Delsarte–Yudin bounds for 42 axes on ℝP³ with the image-screened repulsion 1/r − 1/√(r² + 0.09)

N = 42 undirected axes in ℝ⁴ act as classical particles. Two at an angle θ have the distance r = sin θ. (As unit quaternions they are orientations of a rigid body, and θ is half the rotation angle.) The energy E sums 1/r − 1/√(r² + 0.09) over all 861 pairs, and E₀ is its minimum.

Bounds are rounded outwards (lower ones down, upper ones up). Gaps come from the printed bounds, and shares of the gap are rounded so that they add up.

Write 1/r − 1/√(r² + 0.09) as f(t), with t = cos²θ. The zonal polynomials of ℝP³ are P₁ = (4t − 1)/3, P₂ = (16t² − 12t + 1)/5, P₃ = (64t³ − 80t² + 24t − 1)/7, P₄ = (256t⁴ − 448t³ + 240t² − 40t + 1)/9, P₅ = (1024t⁵ − 2304t⁴ + 1792t³ − 560t² + 60t − 1)/11, … By the addition theorem, each structure factor S_k = 1 + (1/21) Σ_pairs P_k(t) is a sum of squares. For h = Σ c_k P_k,
E = 882 c₀ − 21 h(1) + Σ_pairs (f − h) + 21 Σ_(k≥1) c_k S_k,
so E₀ ≥ 882 c₀ − 21 h(1) if h ≤ f and c₁, c₂, … ≥ 0.

Where should h touch f? The uniform moments are ⟨t^j⟩ = 1/4, 1/8, 5/64, 7/128, 21/512, … If S₁ to S_m vanished, a particle's 41 partners would have Σ t^j = 42⟨t^j⟩ − 1 = 19/2, 17/4, 73/32, 83/64, 185/256, … up to j = m. Rule m, the Gauss or Radau quadrature for these sums, puts w partners at each root t of a polynomial. As f's derivatives are nonnegative, its Hermite interpolant there is an h ≤ f. Each has c_k ≥ 0, and proves E₀ ≥ 21 Σ w f. The last column is the rule's own 1 + Σ w P_(m+1)(t), which no real configuration can make negative. All entries are calculated from the unrounded t and w.
m | polynomial | t (w) | f(t) | lower bound | S_(m+1)
1 | 82t − 19 | 0.232 (41) | 0.06147 | 52.9 | −6.6
2 | t(38t − 17) | 0 (19.76), 17/38 (21.24) | 0.04217, 0.09775 | 61.09 | −3.5
3 | 256t² − 162t + 11 | 0.077 (27.76), 0.555 (13.24) | 0.04734, 0.1321 | 64.313 | −1.0
4 | t(176t² − 128t + 15) | 0 (9.8), 0.147 (19.86), 0.580 (11.34) | 0.04217, 0.05295, 0.1430 | 64.813 | 2.4
At m = 5, 32t³ − 12t + 1 has a root outside (0, 1). Rule 4 has S₆ = 2.8, S₇ = −2.0, S₈ = 2.2, S₉ = 0.74, S₁₀ = 1.7.

For an explicit h of degree 4, round the nodes to 0, 0.15, 0.15, 0.6, 0.6 (doubled where h is tangent). Calculated unrounded and shown to 6 decimals, f's divided differences are
order 0: 0.042174, 0.053231, 0.053231, 0.152567, 0.152567
order 1: 0.073716, 0.089402, 0.220747, 0.518698
order 2: 0.104579, 0.291878, 0.662111
order 3: 0.312164, 0.822741
order 4: 0.850962
h = 0.042174 + 0.073716t + 0.104579t(t − 0.15) + 0.312164t(t − 0.15)² + 0.850962t(t − 0.15)²(t − 0.6)
= 0.042174 + 0.053564t + 0.18325t² − 0.453702t³ + 0.850962t⁴
= 0.089563 + 0.231068 P₁ + 0.212445 P₂ + 0.113256 P₃ + 0.029917 P₄.
Here f − h = t(t − 0.15)²(t − 0.6)² f⁽⁵⁾(ξ)/120 ≥ 0, h(1) = 0.67625 and E₀ ≥ 64.79.

Rule 4 violates S₇ ≥ 0. Linear programs go further, with h ≤ f proved in interval arithmetic.
degree | k > 4 held at S_k ≈ 0 | nearest shells t (w) with w ≥ 0.01, uncertified | lower bound | next S_k ≤ −0.002 (k ≤ 18) | seconds
7 | 7 | 0.029 (16.11), 0.188 (13.96), 0.585 (10.94) | 64.862 | S₈ = −0.36 | 0.06
8 | 7, 8 | 0.056 (14.2), 0.207 (11.37), 0.586 (10.83) | 64.871 | S₁₃ = −0.15 | 0.07
13 | 7, 8, 13 | 0.058 (13.74), 0.208 (11.28), 0.586 (10.83) | 64.871 | – | 0.08

The best of 1000 numerical descents has, numerically, 10 kinds of site, with t from 0.001 to 0.661. Its verified energy gives 64.871 ≤ E₀ ≤ 65.009. Random positions average 100.73, so the correlation energy (the amount that the upper bound saves) is 35.72. Relative to the correlation energy, the gap is 34% at degree 1, 11% at 2, 1.9% at 3, 0.55% at 4, 0.41% at 7, 0.39% at 8 and 0.39% at 13.

Of the remaining gap of 0.138, Σ (f − h) supplies 59.0% (all shares are uncertified, and from unrounded values). Here the trial's pairs are assigned to the relaxed optimum's nearest shell in t:
r | partners, relaxed | partners, trial | share of gap
0.644 | 10.8 | 11.48 | 54.5%
0.890 | 11.3 | 9.43 | 4.3%
0.970 | 13.7 | 13.24 | 0.2%
0.999 | 5.14 | 6.86 | under 0.1%
The S_k supply 41.0%, with 0.4% from those that the next table leaves out. Forbidding P_k at degree 13 adds the last column to the relative gap. A 0 means zero within the solvers' tolerance.
k | c_k | relaxed S_k | trial S_k | share of gap | loss
1 | 0.230 | 0 | 3.6×10⁻⁶ | under 0.1% | 73%
2 | 0.208 | 0 | 0.0011 | 3.6% | 30%
3 | 0.111 | 0 | 0.0030 | 5.2% | 10%
4 | 0.0303 | 0 | 0.0086 | 4.0% | 1.2%
5 | 0 | 2.7 | 3.0 | 0% | 0
6 | 0 | 1.6 | 0.95 | 0% | 0
7 | 0.00285 | 0 | 0.37 | 16.1% | 0.16%
8 | 0.00133 | 0 | 0.58 | 11.7% | 0.025%

No slack term can exceed the gap, so a ground state has every r ≥ 0.39 (by interval bounds on the last f − h; the trial's least is 0.582) and S₁ ≤ 0.138/(21c₁) ≤ 0.029.